Gap of a frustration-free condensate with 4 modes

N bosons with annihilators a, b, c, d have the Hamiltonian H/N, where H = B₁†B₁ + B₂†B₂ + B₃†B₃ + B₄†B₄ + B₅†B₅ + B₆†B₆ + B₇†B₇ and
B₁ = 2a² − bc
B₂ = 4a² − d²
B₃ = b² − 2bc
B₄ = bc − cd
B₅ = 2bc − d²
B₆ = bd − d²
B₇ = 4c² − d²
Bound the least nonzero level Δ as N → ∞.

All bounds are rounded outwards (lower ones down, upper ones up). The percentage width comes from the printed bounds.

H is a sum of positive terms hᵢⱼ, one for each pair of particles. On monomials in the creation operators it acts by differentiation, and is an integer matrix. Two particles: H = [[40,0,−2,0,0,0,−8], [0,2,−2,0,0,0,0], [−4,−4,10,0,0,−1,−4], [0,0,0,1,0,0,−2], [0,0,0,0,32,0,−8], [0,0,−1,0,0,1,0], [−8,0,−2,−1,−8,0,8]] on a²,b²,bc,bd,c²,cd,d²; and H = 0 on any other pair. So a pair term has norm at most 42.399.

Upper bounds. A condensate φ on which every B vanishes has zero energy. Move one boson to an eigenvector of the weighted sum of ∇B∇Bᵀ/|φ|². That state is an eigenstate of H/N up to an error of order 1/√N, so each nonzero eigenvalue x is at least Δ. For example, by amplitudes a:b:c:d,
1:2:1:2 has [[80,−4,−8,−32], [−4,14,2,−13], [−8,2,100,−48], [−32,−13,−48,53]]/10, x(100x³ − 2470x² + 17221x − 27328) = 0, so Δ ≤ 2.243.

Lower bounds. H² sums products of pair terms that coincide (≥ 0), share one particle (T) or are disjoint (R ≥ 0). If T + tR ≥ κH for n particles and some fixed t, averaging over the n-subsets of N particles gives T + tR(n − 3)/(N − 3) ≥ κH(N − 2)/(n − 2). For large N the left side is at most H², so Δ ≥ κ/(n − 2). For n = 3, κ is the least generalized eigenvalue away from the zero mode. On the classes of connected states on which H acts:
a³,ab²,abc,abd,ac²,acd,ad²: H = [[120,0,−2,0,0,0,−8], [0,2,−2,0,0,0,0], [−12,−4,10,0,0,−1,−4], [0,0,0,1,0,0,−2], [0,0,0,0,32,0,−8], [0,0,−1,0,0,1,0], [−24,0,−2,−1,−8,0,8]], T = [[9600,0,−160,0,0,0,−640], [0,0,0,0,0,0,0], [−960,0,16,0,0,0,64], [0,0,0,0,0,0,0], [0,0,0,0,0,0,0], [0,0,0,0,0,0,0], [−1920,0,32,0,0,0,128]], κ⁵(κ − 80) = 0, κ = 0
the 13 states connected to a²b: κ = −3.965
That proves nothing.

Lower bounds on Δ as n grows. Knabe's version uses only the n-particle gap ε and the pair term's norm, and the other columns are κ/(n − 2):
n | largest matrix | gap ε of H ≥ | Knabe (ε − 42.399)/(n − 2) | t = 0 | t = 1 | t = 100 | seconds
3 | 13 | 0.78 | none | fails (≈ −4.0) | fails (≈ −4.0) | fails (≈ −4.0) | 0.02
4 | 22 | 3.22 | none | fails (≈ −1.8) | fails (≈ −1.5) | fails (≈ −1.5) | 0.03
5 | 34 | 6.32 | none | fails (≈ −1.1) | 0.624 | 1.68 | 0.04
7 | 70 | 12.41 | none | fails (≈ −0.023) | 1.26 | 2.03 | 0.06
10 | 161 | 19.71 | none | 0.560 | 1.58 | 2.172 | 0.2
15 | 444 | 30.91 | none | 0.786 | 1.91 | 2.226 | 2

So 2.226 ≤ Δ ≤ 2.243, a width of 0.76% of the upper bound. A worst state (uncertified) at n = 15, t = 100 has mean composition 11:41:10:38%, against 10:40:10:40% for the best condensate above.